Lower bounds from smaller clusters, for t p d̄ μ⁻

Four point charges move in continuous three-dimensional space, with H = Σ pᵢ²/2mᵢ + Σᵢ<ⱼ qᵢqⱼ/rᵢⱼ and ħ = 1. Particles 1 to 4 are t, d̄, p, μ⁻, with charges +1, −1, +1, −1 and masses 26.58, 17.75, 8.88, 1 in muon masses, so that energies are in muonic hartree. Only Coulomb forces act, and nothing decays. E is the bottom of the spectrum, at zero total momentum. Labels such as 12 name groups of particles. Bound E by splitting H.

Bounds are rounded outwards (lower ones down, upper ones up), with the hydrogen molecules' inverse masses rounded down. Gaps, and percentages of them, come from the printed numbers.

If H is split into pieces, E is at least the sum of their ground energies. An attraction −g/r with kinetic energy νk²/2, where the momentum k is conjugate to the separation, has the ground energy −g²/(2ν). An isolated pair has ν = 1/mᵢ + 1/mⱼ:
attracting pairs | g | ν | energy alone
12 | 1 | 1/26.58 + 1/17.75 | −5.321
14 | 1 | 1/26.58 + 1 | −0.4819
23 | 1 | 1/17.75 + 1/8.88 | −2.959
34 | 1 | 1/8.88 + 1 | −0.4494

Drop the repulsions (13, 24) and divide each particle's kinetic energy equally among its attractions. Rounded down, the pairs get ν₁₂ = 0.04698; ν₁₄ = 0.5188; ν₂₃ = 0.08447; ν₃₄ = 0.5563, so E ≥ −½[1/0.04698 + 1/0.5188 + 1/0.08447 + 1/0.5563] ≥ −18.425. Better, particle 1 gives all to 12; 2 gives all to 12; 3 gives all to 23; 4 gives 0.5 to 14 and 0.5 to 34. Then ν₁₂ = 0.09396; ν₁₄ = ν₃₄ = 0.5; ν₂₃ = 0.1126, and E ≥ −½[1/0.09396 + 2 × 1/0.5 + 1/0.1126] ≥ −11.762.

At zero total momentum p₁ can be eliminated, and any combination Σcₙpₙ with cⱼ − cᵢ = 1 (and c₁ = 0) is conjugate to the separation of i and j. A semidefinite program picks
k₁₂ = p₂ + 0.609p₃ + 0.421p₄, ν₁₂ = 0.0909
k₁₄ = 0.012p₂ + 0.03p₃ + p₄, ν₁₄ = 0.533
k₂₃ = −0.137p₂ + 0.863p₃ + 0.211p₄, ν₂₃ = 0.1533
k₃₄ = −0.005p₂ − 0.058p₃ + 0.942p₄, ν₃₄ = 0.541
To three decimals, Σνk² is 0.094p₂² + 0.15p₃² + 1.036p₄² + 0.075p₂·p₃ + 0.075p₂·p₄ + 0.075p₃·p₄, and twice the kinetic energy is 0.094p₂² + 0.15p₃² + 1.038p₄² + 0.075p₂·p₃ + 0.075p₂·p₄ + 0.075p₃·p₄. Unrounded, the latter minus the former is positive semidefinite. So E ≥ −½[1/0.0909 + 1/0.533 + 1/0.1533 + 1/0.541] ≥ −10.625.

A triple can also keep part of a repulsion. Each takes a positive part of the kinetic form, which fixes its three ν (rounded here, with their shares of the isolated values; the rest of each is spent in triples that lack that pair). Its energy is at least inf (hφ)/φ for its Hamiltonian h and any φ > 0 (Barta). Here log φ is a polynomial of 255 terms in compactified distances, and Bernstein expansions verify the infimum. With optimized shares:
124: potential −0.37/r₁₂ − 0.95/r₁₄ + 0.93/r₂₄, with ν₁₂ = 0.03461 (37%), ν₁₄ = 0.22818 (22%), ν₂₄ = 0.12135 (11%). Its pair 12 alone would have −1.978, and the triple is above −1.9970.
123: potential −0.63/r₁₂ − 0.97/r₂₃ + 0.95/r₁₃, with ν₁₂ = 0.05932 (63%), ν₂₃ = 0.14043 (83%), ν₁₃ = 0.07413 (49%). Its pair 23 alone would have −3.350, and the triple is above −3.3800.
234: potential −0.03/r₂₃ − 0.62/r₃₄ + 0.07/r₂₄, with ν₂₃ = 0.01632 (9.7%), ν₃₄ = 0.63224 (57%), ν₂₄ = 0.46816 (44%). Its pair 34 alone would have −0.3040, and the triple is above −0.3107.
134: potential −0.05/r₁₄ − 0.38/r₃₄ + 0.05/r₁₃, with ν₁₄ = 0.2968 (29%), ν₃₄ = 0.3903 (35%), ν₁₃ = 0.0064 (4.3%). Its pair 34 alone would have −0.1850, and the triple is above −0.1856.
So E ≥ −1.9970 − 3.3800 − 0.3107 − 0.1856 ≥ −5.874.

Alternatively, keep all six forces. At each distance R of its nuclei, a hydrogen molecule's electrons lie above the clamped curve W(R), which includes 1/R and is bounded below separately. Let −ε(s) be the resulting lower bound on the nuclear motion sk²/2 + W, so that ε(0) = 1.1746. Let 2 and 4 play the molecule's electrons, with an inverse mass of at least a = 0.05633, and keep only the relative motion of 1 and 3, whose inverse masses, rounded down, add up to ν = 0.15022. Scaling gives s = ν/a ≥ 2.6, and E ≥ −ε/a = −1.0118/0.05633 ≥ −17.963. Better, give a share θ of the whole potential to this molecule, with a = 0.05633, and the rest to a second, of opposite charges, in which 1 and 3 play the electrons, with inverse mass b = 0.03762. What is left lets the nuclei vibrate with s = (0.15022 − 2b)/a ≥ 1.3 and (1.05633 − 2a)/b ≥ 25. So E ≥ −1.0118θ²/a − 1.0118(1 − θ)²/b, whose maximum, near θ = 0.600, is at least −10.770. The value ε = 1.0118 isn't set by the well, but is all that is proved about W beyond R = 170.

From above, the separately calculated fragments 12 + 34 give E ≤ −5.770, which 200 correlated Gaussians don't improve. Relative to that energy:
pieces | E ≥ | gap | seconds
pairs, equal shares | −18.425 | 219% | –
pairs, tuned shares | −11.762 | 104% | –
pairs, mixed momenta | −10.625 | 84% | 0.03
triples | −5.874 | 1.8% | 90
one hydrogen molecule | −17.963 | 211% | –
two hydrogen molecules | −10.770 | 87% | –
Thus −5.874 ≤ E ≤ −5.770, from the row for triples. Triples close 98% of the gap that pairs leave.

The rest is uncertified. The triples' own trial energies add up to −5.817, so up to about 55% of their gap comes from bounding them, and the rest from the splitting. With the repulsions dropped, the best triples would give about −10.4. The last column is the loss, relative to |E|, of the best splitting without that triple and its copies.
triple | loss without it
124 | 11%
123 | 52%
234 | under 0.5%
134 | under 0.5%